Rydberg blockade on a 16-site patch of the triangular lattice, at detuning Δ = 6

16 atoms sit on a triangular grid of spacing 1:
 1   2   3   4
   5   6   7   8
 9  10  11  12
  13  14  15  16
A radius of 1.3 blockades 33 pairs. No such pair may be doubly excited. In units of half the Rabi frequency, H = −Σ σˣᵢ − Δk on the allowed configurations, where k counts excited atoms and Δ = 6. Bound the lowest energy E₀.

Bounds, including those on Hψ/ψ, ⟨k⟩ and the cliques' levels, are rounded outwards (lower ones down, upper ones up) unless marked ≈. Widths come from the printed bounds.

Keeping the blockade only inside the cliques {1,2,5}, {3,6}, {4,7,8}, {9,13}, {10,11,14}, {12,15,16} enlarges the space, which can only lower the energy. Each clique is then a superatom whose drive grows as √size, with lowest level −(6 + √(36 + 4×3))/2 > −6.465 and −(6 + √(36 + 4×2))/2 > −6.317, so E₀ ≥ −4×6.465 − 2×6.317 = −38.494.

Off-diagonal elements are ≤ 0, so E₀ ≥ min Hψ/ψ for any ψ > 0 (Barta). The N(k) configurations with k excitations leave at most F(k) atoms free to be excited. Take ψ = 2.4ᵏ. Then Hψ/ψ (last column) is lowest for an excited set that leaves the most free:
k | N | such a set | its free atoms | F | −k/2.4 − 6k − 2.4F ≥
0 | 1 | {} | {1…16} | 16 | −38.4
1 | 16 | {1} | {3,4,6…16} | 13 | −37.62
2 | 87 | {1,9} | {3,4,6,7,8,11,12,14,15,16} | 10 | −36.84
3 | 198 | {1,3,8} | {9,10,11,13,14,15,16} | 7 | −36.05
4 | 186 | {1,3,8,16} | {9,10,11,13,14} | 5 | −37.67
5 | 62 | {1,3,8,9,16} | {11,14} | 2 | −36.89
6 | 7 | {1,3,8,9,11,16} | {} | 0 | −38.5
So this ψ gives E₀ ≥ −38.50. From above, ψ = 8.7ᵏ weights the rows by N×75.69ᵏ, mostly k = 5 (10.4%) and k = 6 (89.1%). The unrounded weights give ⟨k⟩ ≥ 5.887, so E₀ ≤ −(6 + 2/8.7)⟨k⟩ ≤ −36.67.

Now let ψ be any function of k. Barta gives E₀ ≥ −38 if every ratio r(k) = ψ(k+1)/ψ(k) has F(k)r(k) ≤ 38 − 6k − k/r(k−1). Rounding each down:
  r(0) = 38/16 → 2.375
  r(1) = (38 − 6 − 1/2.375)/13 → 2.429
  r(2) = (38 − 12 − 2/2.429)/10 → 2.517
  r(3) = (38 − 18 − 3/2.517)/7 → 2.686
  r(4) = (38 − 24 − 4/2.686)/5 → 2.502
  r(5) = (38 − 30 − 5/2.502)/2 → 3
and finally 38 − 36 − 6/3 ≈ 0 ≥ 0. This is a tridiagonal eigenproblem with squared off-diagonals (k+1)F(k) = 16, 26, 30, 28, 25, 12. Rayleigh's upper bound replaces F(k) by its mean (k+1)N(k+1)/N(k), giving 16, 2²×87/16 ≈ 21.8, 3²×198/87 ≈ 20.5, 4²×186/198 ≈ 15.0, 5²×62/186 ≈ 8.33, 6²×7/62 ≈ 4.06.

Or each excited atom brings its own factor:
atoms | neighbours | factor | true occupation ≈
1, 16 | 1: {2,5} | 3.07 | 0.93
4, 13 | 4: {3,7,8} | 3.07 | 0.16
8, 9 | 8: {4,7,12} | 3.07 | 0.81
2, 15 | 2: {1,3,5,6} | 0.29 | <0.0001
3, 14 | 3: {2,4,6,7} | 3.07 | 0.60
5, 12 | 5: {1,2,6,9,10} | 3.07 | 0.04
6, 11 | 6: {2,3,5,7,10,11} | 3.07 | 0.36
7, 10 | 7: {3,4,6,8,11,12} | 0.29 | <0.0001
Of the 557 configurations, none is worse than the first of these three:
  none excited, all free: −12×3.07 − 4×0.29 ≥ −38.000
  {1,4,6,9,12,14} excited, none free: −36 − 6/3.07 ≥ −37.955
  {1,3,8,9,11,16} excited, none free: −36 − 6/3.07 ≥ −37.955
So E₀ ≥ −38.000, against −38.50 with one factor.

Barta's and Rayleigh's bounds, each optimized separately, with parameters counted after symmetry and widths relative to the 1.2656 that driving provably gains below −36:
  ψ(k), from the two tridiagonal eigenvalues (6 parameters): [−37.9996, −36.6801], 104%
  a factor per excited atom (8 parameters): [−37.9561, −37.1924], 60%
  × a function of k (13 parameters, 0.1 s): [−37.8949, −37.1926], 55%
  × a factor per free atom (20 parameters, 0.2 s): [−37.2930, −37.2524], 3.2%
  × pair factors at distance 2 in the blockade graph (38 parameters, 0.5 s): [−37.2808, −37.2627], 1.4%
  eigenvector (all 557 configurations): [−37.2657, −37.2656]

With 38 parameters, the ψ found by minimizing ⟨H⟩ has min Hψ/ψ ≈ −43.19, while Barta's best ψ has ⟨H⟩ ≈ −37.2585.

Eigenvectors also give E₀ ≥ −35.8172 at Δ = 5.75 and −38.7179 at 6.25. By concavity in Δ, the ground state's ⟨k⟩ lies between 4(37.2656 − 35.8172) = 5.7936 and 4(38.7179 − 37.2656) = 5.8092. So a measurement finds one of the 7 maximum independent sets with probability ≥ ⟨k⟩ − 5 ≥ 0.7936 (numerically 0.82).